Ising model on the hexagonal lattice of chains, with J₁, J₂, J₄ and Y

The infinite hexagonal lattice of chains consists of the integer points (x, y, z), with metric R² = 3x² + 3xy + 3y² + 2z². Each site has a spin σ = ±1, and H = Σ J σᵢσⱼ + Σ Y σᵢσⱼσₖσₗ, counting each pair once, with couplings labelled by symmetry class. Y acts on every image of the tetrahedron (0,0,0), (1,0,0), (0,1,0), (0,0,1) (12 per site).

class | R² | example | pairs per site
1 | 2 | (0,0,0) to (0,0,1) | 1
2 | 3 | (0,0,0) to (1,0,0) | 3
4 | 8 | (0,0,0) to (0,0,2) | 1

Bound the ground-state energy per site, E₀, for (J₁, J₂, J₄, Y) = (−6, 3, 1, −1), (−4, −3, 4, 1), (8, −2, 1, −1) and (6, 4, −2, 1).

With spatial averages C = ⟨σᵢσⱼ⟩ and U = ⟨σᵢσⱼσₖσₗ⟩, the energy per site is E = J₁C₁ + 3J₂C₂ + J₄C₄ + 12YU. An inequality that holds in every state of a small cluster can be averaged over all the cluster's symmetry images. That makes it a linear constraint on these moments in any configuration, periodic or not. Below, a, b, c, … are the values on a cluster's sites, in order, and brackets give the classes of their pairs. Each step adds a constraint that the last optimum violates, and minimizes E again. The steps were picked from a wider search, with the final certificate known.

For (−6, 3, 1, −1), E = −6C₁ + 9C₂ + C₄ − 12U. Term by term, E ≥ −28 at the moments (C₁, C₂, C₄, U) = (1, −1, −1, 1).
On the equilateral triangle a (0,0,0), b (1,0,0), c (0,1,0) [all pairs in class 2], ⟨(a+b+c)²⟩ = 3 + 6C₂ ≥ 1, as the sum is odd, so L₁ = 1 + 3C₂ ≥ 0. It was −2 at the last optimum; now linear programming gives E ≥ −22 at (1, −1/3, −1, 1).
On the straight row a (0,0,0), b (0,0,1), c (0,0,2) [ab, bc in class 1; ac in 4], (a−b+c)² ≥ 1 gives L₂ = 1 − 2C₁ + C₄ ≥ 0. It was −2; now E ≥ −20 at (1, −1/3, 1, 1).
On the tetrahedron a (0,0,0), b (1,0,0), c (0,1,0), d (0,0,1), add these lines, whose means follow the arrows:
  −ad → −C₁
  bc → C₂
  −abcd → −U
Over 2⁴ states the least sum is −1, so L₃ = 1 − C₁ + C₂ − U ≥ 0. It was −4/3; now E ≥ −14 at (−1/3, −1/3, −1, 1).
On the sites of L₂, (a+b+c)² ≥ 1 gives L₄ = 1 + 2C₁ + C₄ ≥ 0. It was −2/3; now E ≥ −40/3 at (−1/3, −1/3, −1/3, 1).
On a (0,0,0), b (1,0,0), c (0,1,0), d (0,0,1), e (1,0,1), add:
  de → C₂
  −(abcd + abce) → −2U
Over 2⁵ states the least sum is −1, so L₅ = 1 + C₂ − 2U ≥ 0. It was −4/3; now E ≥ −28/3 at (1/3, −1/3, −1/3, 1/3).
The certificate is E + 28/3 = (1/3)L₁ + L₂ + 4L₃ + 4L₅, in which no term is negative. From above, a search of periodic cells suggests σ = −1 only where 2x − 2y − z ≡ 0, 1, 2 mod 6 (6-site cell). Per cell 2 of 6, 12 of 18 and 4 of 6 pairs are antiparallel, which matches the optimum, so E₀ = −28/3.
Relative to the ordering energy (a uniformly random configuration’s energy minus this one’s), 28/3, the gap went 200%, 136%, 114%, 50%, 43%, 0, and dropping one constraint reopens it to 7.1% (L₁), 7.1% (L₂), 29% (L₃) or 43% (L₅). For general couplings the multipliers are (J₁ + 6J₂ + 2J₄ + 12Y)/6 on L₁, J₄ on L₂, −J₁ − 2J₄ on L₃ and (J₁ + 2J₄ − 12Y)/2 on L₅. Varying J₂ alone, the proof holds for J₂ ≥ 8/3. Below 8/3 the structure is beaten by σ = +1 everywhere, with moments (1, 1, 1, 1).

For (−4, −3, 4, 1), E = −4C₁ − 9C₂ + 4C₄ + 12U. With L₁ to L₅, E ≥ −25 at (0, 1, −1, −1).
On the sites of L₃, add:
  −ad → −C₁
  −bc → −C₂
  abcd → U
Over 2⁴ states the least sum is −1, so L₆ = 1 − C₁ − C₂ + U ≥ 0. It was −1; now E ≥ −16 at (0, 0, −1, −1).
On a (0,0,−1), b (0,0,0), c (1,0,0), d (0,1,0), e (0,0,1), add:
  ae → C₄
  abcd + bcde → 2U
Over 2⁵ states the least sum is −1, so L₇ = 1 + C₄ + 2U ≥ 0. It was −2; now E ≥ −13 at (0, 1, −1, 0).
The certificate is E + 13 = 4L₆ + 4L₇ + 5(1 − C₂). Take σ = −1 only where z ≡ 0 mod 2 (2-site cell). Per cell 2 of 2, 0 of 6 and 0 of 2 pairs are antiparallel, and the moments are (−1, 1, 1, −1), so E₀ = −13.
Relative to the ordering energy, 13, the gap went 92%, 23%, 0, and dropping one constraint reopens it to 62% (L₆) or 23% (L₇). The simpler choice of σ = +1 everywhere has moments (1, 1, 1, 1), so the certificate's nonzero term is L₇ = 4, and it lies 4·4 = 16 above the lower bound.

For (8, −2, 1, −1), E = 8C₁ − 6C₂ + C₄ − 12U. With L₁ to L₇, E ≥ −25 at (−1, 1, 1, 1).
On the sites of L₃, add:
  ad → C₁
  −bc → −C₂
  −abcd → −U
Over 2⁴ states the least sum is −1, so L₈ = 1 + C₁ − C₂ − U ≥ 0. It was −2; now E ≥ −11 at (0, 1/3, −1, 2/3).
On the sites of L₇, add:
  ae → C₄
  −(abcd + bcde) → −2U
Over 2⁵ states the least sum is −1, so L₉ = 1 + C₄ − 2U ≥ 0. It was −4/3; now E ≥ −10 at (−1/2, 0, 0, 1/2).
On a (0,0,0), b (1,0,0), c (0,1,0), d (0,0,1), e (1,0,1), f (0,1,1), g (0,0,2), add:
  4ad + 2dg + be + cf → 8C₁
  2(ab + ac) → 4C₂
  4ag → 4C₄
  bd + bf + cd + ce − 2(eg + fg) → 0, in a further class 3, with R² = 5
  −2defg − 4(abcd + abce + abcf) − 5(bdef + cdef) − 8adef → −32U
Over 2⁷ states the least sum is −16, so L₁₀ = 4 + 2C₁ + C₂ + C₄ − 8U ≥ 0. It was −1; now E ≥ −47/5 at (−2/5, 1/5, −1/5, 2/5).
On a (0,0,0), b (1,0,0), c (0,1,0), d (0,0,1), e (1,0,1), f (0,1,1), g (0,0,2), k (1,0,2), l (0,1,2), add:
  4(ad + be + cf + dg + ek + fl) → 24C₁
  −(ab + ac + bc + gk + gl + kl) → −6C₂
  6(ag + bk + cl) → 18C₄
  −3(abcd + abce + abcf + adef + bdef + cdef + defg + defk + defl + dgkl + egkl + fgkl) → −36U
Over 2⁹ states the least sum is −24, so L₁₁ = 4 + 4C₁ − C₂ + 3C₄ − 6U ≥ 0. It was −4/5; now E ≥ −28/3 at (−1/6, 1/3, 0, 1/2).
The certificate is E + 28/3 = (13/2)L₈ + (1/6)L₉ + (7/12)L₁₀ + (1/12)L₁₁. Take σ = −1 only where 8x − 8y + 3z ≡ 0, 1, 2, 3, 6, 8, 10, 11, 16, 17, 19, 21 mod 24 (24-site cell). Per cell 14 of 24, 24 of 72 and 12 of 24 pairs are antiparallel, which matches the optimum, so E₀ = −28/3.
Relative to the ordering energy, 28/3, the gap went 168%, 18%, 7.1%, 0.71%, 0, and dropping one constraint reopens it to 82% (L₈), 1.0% (L₉), 5.0% (L₁₀) or 0.71% (L₁₁). As U = 1/2 − (1/4)L₈ − (1/4)L₉ − (1/8)L₁₀ + (1/8)L₁₁, any configuration within ε of E₀ has 1/2 − (3/2)ε ≤ U ≤ 1/2 + (3/2)ε.

For (6, 4, −2, 1), E = 6C₁ + 12C₂ − 2C₄ + 12U. With L₁ to L₁₁, E ≥ −24 at (−1, −1/3, 1, −1).
On the sites of L₃, add:
  ad → C₁
  bc → C₂
  abcd → U
Over 2⁴ states the least sum is −1, so L₁₂ = 1 + C₁ + C₂ + U ≥ 0. It was −4/3; now E ≥ −16 at (1/3, −1/3, 1, −1).
On the sites of L₅, add:
  de → C₂
  abcd + abce → 2U
Over 2⁵ states the least sum is −1, so L₁₃ = 1 + C₂ + 2U ≥ 0. It was −4/3; now E ≥ −12 at (−1/3, −1/3, 1, −1/3).
The certificate is E + 12 = L₁ + 6L₁₂ + 3L₁₃ + 2(1 − C₄). Take σ = −1 only where 2x − 2y + 3z ≡ 0, 1 mod 6 (6-site cell). Per cell 4 of 6, 12 of 18 and 0 of 6 pairs are antiparallel, which matches the optimum, so E₀ = −12.
Relative to the ordering energy, 12, the gap went 100%, 33%, 0, and dropping one constraint reopens it to 17% (L₁), 33% (L₁₂) or 33% (L₁₃). For general couplings the multipliers are (6J₂ − J₁ − 12Y)/6 on L₁, J₁ on L₁₂, (12Y − J₁)/2 on L₁₃ and −J₄ on (1 − C₄). Varying J₂ alone, the proof holds for J₂ ≥ 3. Below 3 the structure is beaten by σ = −1 only where z ≡ 0 mod 2 (2-site cell), with moments (−1, 1, 1, −1).

The searches whose results were kept took 2 s.